Certified correlations of the spin-½ Kitaev–Heisenberg bond-alternating chain with a field along z

Each cell n ∈ ℤ has spins aₙ and bₙ of length ½ (ħ = 1), and

H = Σₙ [aₙ·bₙ − 0.5 (aˣₙbˣₙ + bᶻₙaᶻₙ₊₁) − 0.25 bₙ·aₙ₊₁ − 1.5 (aᶻₙ + bᶻₙ)].

Bound the mean of O = bᶻₙaᶻₙ₊₁, averaged over n, in every ground state, and then other correlations.

Bounds are rounded outwards (lower ones down, upper ones up). Widths come from the printed bounds.

The spectrum of O runs from −0.25 to 0.25. A matrix-product state of bond dimension χ = 4 has energy at most U = −1.441676 per cell. A ground state of H is a trial state for H + tΣₙO, so if that operator's energy is at least L(t), then t⟨O⟩ ≥ L(t) − U.

For t = 0.25, that operator is the sum of the translates of

K = a₁·b₁ − 0.5 aˣ₁bˣ₁ − 0.25 b₁·a₂ − 0.25 bᶻ₁aᶻ₂ − 1.7 aᶻ₁ + 0.2 aᶻ₂ − 1.5 bᶻ₁.

The sectors of K begin at −1.380 for even parity under Π(−1)^(s − m) and −1.344 for odd. So ⟨O⟩ ≥ (−1.380 + 1.441676)/0.25 ≥ 0.246.

Averaged over translations, any state's density matrix on the consecutive sites b₁, a₂, b₂, a₃, b₃, a₄, b₄, a₅ (written b₁…a₅) has equal marginals on its first and last six spins. Minimizing the energy over all such matrices, at round values of t picked with hindsight from the optimization below, gives:

t | L(t) | ⟨O⟩
−0.1 | −1.466568 | ≤ 0.24892
−0.05 | −1.454122 | ≤ 0.24892
−0.02 | −1.4466547 | ≤ 0.24894
0.02 | −1.4366995 | ≥ 0.24882
0.05 | −1.429234 | ≥ 0.24884
0.1 | −1.416793 | ≥ 0.24883

With t optimized for each side (in places only coarsely), and shown rounded, the interval closes as follows. Each row rests on separate certificates, which are not printed. Widths are fractions of the operator's spectral range.

best cluster tried of each length, by L(0) | L(0) | best t found (lower, upper) | ⟨O⟩ | width | time
a₁b₁a₂ | −1.441692 | 0.21, −0.24 | 0.24872 to 0.24901 | 0.058% | 0.04 s
a₁…b₂ | −1.441692 | 0.21, −0.24 | 0.24872 to 0.24901 | 0.058% | 0.2 s
a₁…a₃ | −1.441678 | 0.073, −0.077 | 0.24883 to 0.24893 | 0.020% | 0.07 s
b₁…a₄ | −1.441678 | 0.064, −0.067 | 0.24883 to 0.24892 | 0.018% | 0.1 s
a₁…a₄ | −1.441677 | 0.054, −0.043 | 0.24884 to 0.24892 | 0.016% | 0.6 s
b₁…a₅ | −1.441677 | 0.055, −0.050 | 0.24884 to 0.24892 | 0.016% | 6 s

Without any U, b₁…a₅ allows −0.25 to 0.25; with U = −1.43749 (χ = 1), 0.2453 to 0.25.

The same method bounds other means. The last two columns, from the density matrix that gives L(0) and from the trial state, are uncertified.

operator | spectral range | proved on b₁…a₅ | width | at L(0) | trial state
aₙ·bₙ | 1 | 0.24998 to 0.25 | 0.0020% | 0.24999 | 0.24999
aˣₙbˣₙ | 0.5 | 0.01642 to 0.01696 | 0.11% | 0.01669 | 0.01669
bₙ·aₙ₊₁ | 1 | 0.24895 to 0.24904 | 0.0090% | 0.24899 | 0.24899
bᶻₙaᶻₙ₊₁ | 0.5 | 0.24884 to 0.24892 | 0.016% | 0.24888 | 0.24888
aᶻₙ | 1 | 0.49884 to 0.49892 | 0.0080% | 0.49888 | 0.49888
aᶻₙbᶻₙ | 0.5 | 0.24998 to 0.25 | 0.0040% | 0.24999 | 0.24999
aʸₙbʸₙ | 0.5 | −0.01697 to −0.01642 | 0.11% | −0.01669 | −0.01669
bˣₙaˣₙ₊₁ | 0.5 | −0.00061 to 0.00010 | 0.14% | −0.00026 | −0.00026
bʸₙaʸₙ₊₁ | 0.5 | 0.00001 to 0.00073 | 0.14% | 0.00037 | 0.00037

These averages over n have consequences. The term aₙ·bₙ has a positive mean energy, at least 0.249. The sign of ⟨bˣₙaˣₙ₊₁⟩ stays open.